A two-dimensional exciton with Rashba coupling in both bands

In effective atomic units, H = ½p² + 1.5(σ_xp_y − σ_yp_x) − 0.2(τ_xp_y − τ_yp_x) − 1/r describes the relative motion at zero total momentum, with Pauli matrices σ and τ for the two carriers and no exchange. Enclose E, the lowest level with J_z = L_z + (σ_z + τ_z)/2 = 0 and even parity under x → −x combined with σ_xτ_x, in the 2D continuum.

Bounds are rounded outwards (lower ones down, upper ones up), and each ε up to which W ≥ 0 is proved is rounded down. Gaps and percentages come from the printed numbers.

The mirror parity makes the two helicities equal, so the couplings add. Without the attraction, H₀ has in this sector the lowest band ½p² − √((1.3p_y)² + (1.3p_x)²). Its minimum is at |p| = 1.3, where the energy is E₀ = −1.3²/2 = −0.845. Below, a label (m, spin) stands for its normalized projection on the mirror sector, so that m = 0 with ↑↓ has the spinor (|↑↓⟩ + |↓↑⟩)/√2.

Absorbing the coupling into a matrix gauge field costs at most (2.89 + 2.89)/2, so the diamagnetic inequality gives E ≥ −2 − 2.89 = −4.89. Giving 0.3p² to the attraction puts its lowest level in this sector, n = 1/2, at −2/0.6. Then the band of H₀ − 0.3p² starts at −1.3²/0.8 = −2.1125. Together, E ≥ −5.446. From above, the trial function e^(−λr) with n, m, spin = 1/2, 0, ↑↓ has ⟨H⟩ = 0.5λ² − 2λ, and λ = 2 gives E ≤ −2.

To prove E ≥ ε, show that H − ε has no negative eigenvalue. For a share t of the kinetic energy, write H − ε = [t(p² + λ²)/2 − 1/r] + W. The bracket is diagonal in the Sturmians, which are Coulomb functions with the common exponent λ and ⟨1/r⟩ = 1. Its entries are tλn − 1, with n = radial nodes + |m| + ½, so only the first few are negative. If W ≥ 0, then W ≥ WP(PWP)⁻¹PW for any projector P (Aronszajn), and with P on a few Sturmians that leaves a finite matrix. For one function φ, with w = ⟨s, Wφ⟩ on each Sturmian s, the determinant changes sign, so that one negative eigenvalue is lifted, if ⟨φ, Wφ⟩ + Σw²/(tλn − 1) < 0. Sturmians left out of a table have w = 0.

Take t = 0.56, λ = 2.5 and ε = −3.68. Then the band of H₀ − 0.28p² starts at −1.3²/0.88 = −169/88. That is at least ε + tλ²/2 = −1.93, so W ≥ 0. For the single Sturmian φ with n, m, spin = 1/2, 0, ↑↓,
  Wφ = [0.55/r + 0.555 + 1.5(σ_xp_y − σ_yp_x) − 0.2(τ_xp_y − τ_yp_x)]φ.
The table has each operator's element between s and φ at λ = 1. By scaling, w is their sum with the weights 0.555/2.5 = 0.222, 1.5 and −0.2, plus 0.55 for s = φ.
s (n, m, spin) | overlap | σ_xp_y − σ_yp_x | τ_xp_y − τ_yp_x | w | tλn − 1 | w²/(tλn − 1)
1/2, 0, ↑↓ | 1/2 | 0 | 0 | 0.6610 | −0.3 | −1.456
3/2, 0, ↑↓ | −1/2 | 0 | 0 | −0.1110 | 1.1 | 0.01120
3/2, 1, ↓↓ | 0 | √2/2 | √2/2 | 0.9192 | 1.1 | 0.7681
The last column and ⟨φ, Wφ⟩ = 0.6610 add up to −0.016 < 0. That lifts the bracket's only negative entry, so E ≥ −3.68.

A mixture φ = Σ c·s does better, at t = 0.52, λ = 2.5 and ε = −3.44. Then the band of H₀ − 0.26p² starts at −1.3²/0.96 = −169/96. That covers ε + tλ²/2 = −1.815. With ⟨X⟩ for ⟨s, Xφ⟩ at λ = 2.5,
  w = ⟨s, Wφ⟩ = 1.2·n·c + 0.315⟨1⟩ + 1.5⟨σ_xp_y − σ_yp_x⟩ − 0.2⟨τ_xp_y − τ_yp_x⟩.
s (n, m, spin) | c | ⟨1⟩ | ⟨σ_xp_y − σ_yp_x⟩ | ⟨τ_xp_y − τ_yp_x⟩ | w | tλn − 1 | w²/(tλn − 1)
1/2, 0, ↑↓ | 20 | 4.0000 | −4.2426 | −4.2426 | 7.7446 | −0.35 | −171.37
3/2, 0, ↑↓ | 0 | −3.6000 | 0 | 0 | −1.1340 | 0.95 | 1.3536
3/2, 1, ↓↓ | −6 | −3.60000 | 14.8492 | 14.8492 | 7.3700 | 0.95 | 57.176
5/2, 0, ↑↓ | −1 | −1.0000 | 4.2426 | 4.2426 | 2.2004 | 2.25 | 2.1519
5/2, 1, ↓↓ | 0 | 2.07846 | 0 | 0 | 0.65471 | 2.25 | 0.191
7/2, 0, ↑↓ | 0 | 0.60000 | 0 | 0 | 0.18900 | 3.55 | 0.0101
7/2, 1, ↓↓ | 0 | 0 | −1.7321 | −1.7321 | −2.2517 | 3.55 | 1.4282
Here Σ cw = 108.5 and the last column sums to −109.1. Their total is negative, so E ≥ −3.44.

Now P takes all Sturmians with n ≤ N. The upper bound is Rayleigh–Ritz's in the same shells, with its own λ, and both are checked in interval arithmetic.
N | functions | λ | t | lower | upper | gap/binding | seconds, given λ
1/2 | 1 | 2.7 | 0.52 | −3.66 | −2.0 | 0.65 | 0.008
3/2 | 3 | 2.6 | 0.51 | −3.449 | −3.345 | 0.040 | 0.007
5/2 | 5 | 2.6 | 0.506 | −3.4211 | −3.4096 | 0.0045 | 0.009
9/2 | 9 | 2.6 | 0.505 | −3.418641 | −3.418557 | 3.3e-5 | 0.009
13/2 | 13 | 2.6 | 0.5 | −3.41862276 | −3.41862219 | 2.2e-7 | 0.007
The binding energy obeys 2.57362219 ≤ E₀ − E ≤ 2.57362276, and relative gaps use its lower end. The earlier lower bounds fall short of the best upper one by 57% (diamagnetic inequality), 79% (shared kinetic energy), 10% (one-function projection) and 0.83% (mixture).

Perturbation theory from −2 adds −1.69 (|m| = 1) at second order. Its total, −3.690, is below the best lower bound by 11% of the binding energy.

At N = 9/2 and λ = 2.6, a small t leaves more Sturmians with tλn < 1, and a large t makes W ≥ 0 fail sooner:
t | 1/(tλ) | W ≥ 0 is proved up to ε = | lower
0.05 | 7.69 | −1.059 | none found
0.1 | 3.85 | −1.277 | −3.4202
0.3 | 1.28 | −2.222 | −3.41876
0.505 | 0.762 | −3.414 | −3.418641
0.75 | 0.513 | −5.915 | −5.92

The best Ritz function's moments (uncertified), with the first trial's in brackets, are ⟨1/r⟩ ≈ 4.30 (4.00), ⟨r⟩ ≈ 0.451 (0.500), ⟨σ_xp_y − σ_yp_x⟩ ≈ −1.95 (0), ⟨τ_xp_y − τ_yp_x⟩ ≈ −1.95 (0) and ⟨σ·τ⟩ ≈ 1.00 (1.00). The weights of abs(m) = 0 and 1 are 0.75115 and 0.24885.

Other levels, bounded the same way:
sector | level | lower | upper | level − E ≥ | ≤
J_z = 0, odd mirror parity | 1 | −4.2839 | −4.2838 | −0.8653 | −0.8651
J_z = 1 | 1 | −3.9288 | −3.9287 | −0.5102 | −0.5100
J_z = 2 | 1 | −2.1498 | −2.1497 | 1.2688 | 1.2690

Varying a factor on the coupling:
factor | E₀ | binding at least | at most
0.3 | −0.07605 | 2.0721 | 2.0722
0.7 | −0.4141 | 2.3285 | 2.3286
1 | −0.845 | 2.5736 | 2.5737
1.4 | −1.656 | 2.9190 | 2.9191